The hyperfine ground state of a vacancy with 18 nuclei

A spin 1, S₁, has H = Σ A S₁·I (model values, MHz) with 6 × ¹¹B (I = 3/2, A = 10), 3 × ¹¹B (I = 3/2, A = 6), 6 × ¹¹B (I = 3/2, A = 4) and 3 × ¹⁴N (I = 1, A = 2). Bound the lowest energy E₀.

Bounds are rounded outwards (lower ones down, upper ones up), term by term in the sums for δ. Errors come from the printed bounds.

E₀ is at least the sum of the minima of H's parts, and for spins a ≤ b a dot product lies between −a(b+1) and ab. Nucleus by nucleus, E₀ ≥ −6×10×1×(3/2 + 1) − 3×6×1×(3/2 + 1) − 6×4×1×(3/2 + 1) − 3×2×1×(1 + 1) = −267.

Call the groups' total spins S₂ to S₅. A star of bonds has no sign problem, so by Perron–Frobenius the ground state has each at its largest size, K = 6×3/2 = 9 for S₂, 3×3/2 = 9/2 for S₃, 6×3/2 = 9 for S₄ and 3×1 = 3 for S₅. Lieb–Mattis gives its total spin, S = |9 + 9/2 + 9 + 3 − 1| = 49/2. The collinear state gives E₀ ≤ −1×(10×9 + 6×9/2 + 4×9 + 2×3) = −159, and group by group E₀ ≥ −10×1×(9 + 1) − 6×1×(9/2 + 1) − 4×1×(9 + 1) − 2×1×(3 + 1) = −181.

Slice the couplings into nested layers, each with one coupling to a sum of spins S(…):
  4 S₁·S₂ ≥ −4×1×(9 + 1) = −40
  2 S₁·S(2,3) ≥ −2×1×(27/2 + 1) = −29
  2 S₁·S(2,3,4) ≥ −2×1×(45/2 + 1) = −47
  2 S₁·S(2,3,4,5) ≥ −2×1×(51/2 + 1) = −53
So E₀ ≥ −169.

Split S₁ into 2 spins 1/2, and minimize each alone. For spin 1/2 and A > 0 the ground state has every group up and the central spin down, mixed with single flip-flops. Its energy is −ΣAK/2 − δ, where the secular equation reads δ = Σ A²K/(2ΣAK + 2δ − A). Here 2ΣAK = 318 and A²K = 10²×9 = 900, 6²×9/2 = 162, 4²×9 = 144, 2²×3 = 12. The right side falls with δ, so upper and lower bounds alternate, starting from half the largest A:
  δ ≤ 5 gives δ ≥ 900/318 + 162/322 + 144/324 + 12/326 ≥ 2.83 + 0.503 + 0.444 + 0.036 = 3.813
  δ ≥ 3.813 gives δ ≤ 900/315.626 + 162/319.626 + 144/321.626 + 12/323.626 ≤ 2.852 + 0.507 + 0.448 + 0.038 = 3.845
So E₀ ≥ −2×(318/4 + 3.845) = −166.69.

From above, couple spins of sizes a and b to c (a ⊗ b → c), step by step. In a coupled state Sᵢ acts as gᵢS(X) (projection theorem), with g = 1 at first. Joining X to Y adds the energy G times the product S(X)·S(Y), where G = Σ A gᵢgⱼ over the bonds between them:
  Align S(2,3,4) to 45/2: g = 1/5 for spin 9/2 and 2/5 for spin 9.
  S₁ with S(2,3,4), 1 ⊗ 45/2 → 43/2: product (483.75 − 2 − 528.75)/2 = −23.5, G = 10×(2/5) + 6×(1/5) + 4×(2/5) = 6.8, energy −159.8; g scales by (2 − 23.5)/483.75 = −2/45 and 47/45.
  S(1,2,3,4) with S₅, 43/2 ⊗ 3 → 49/2: product (624.75 − 483.75 − 12)/2 = 64.5, G = 2×(−2/45) = −4/45, energy −86/15.
So E₀ ≤ −159.8 − 86/15 = −2483/15, with S = 49/2.

Diagonalizing 15 states certifies −166.660 ≤ E₀ ≤ −166.659 MHz. Measured from the upper end, and relative to the 7.659 that it gains below the collinear state, the errors are 1310% for nuclei, 187% for groups, 31% for layers, 0.40% for δ and 15% for the coupled state. At total Sᶻ = 49/2, ⟨Sᶻ⟩ ≈ −0.952 for S₁, 8.964 for S₂, 4.494 for S₃, 8.994 for S₄ and 3.000 for S₅.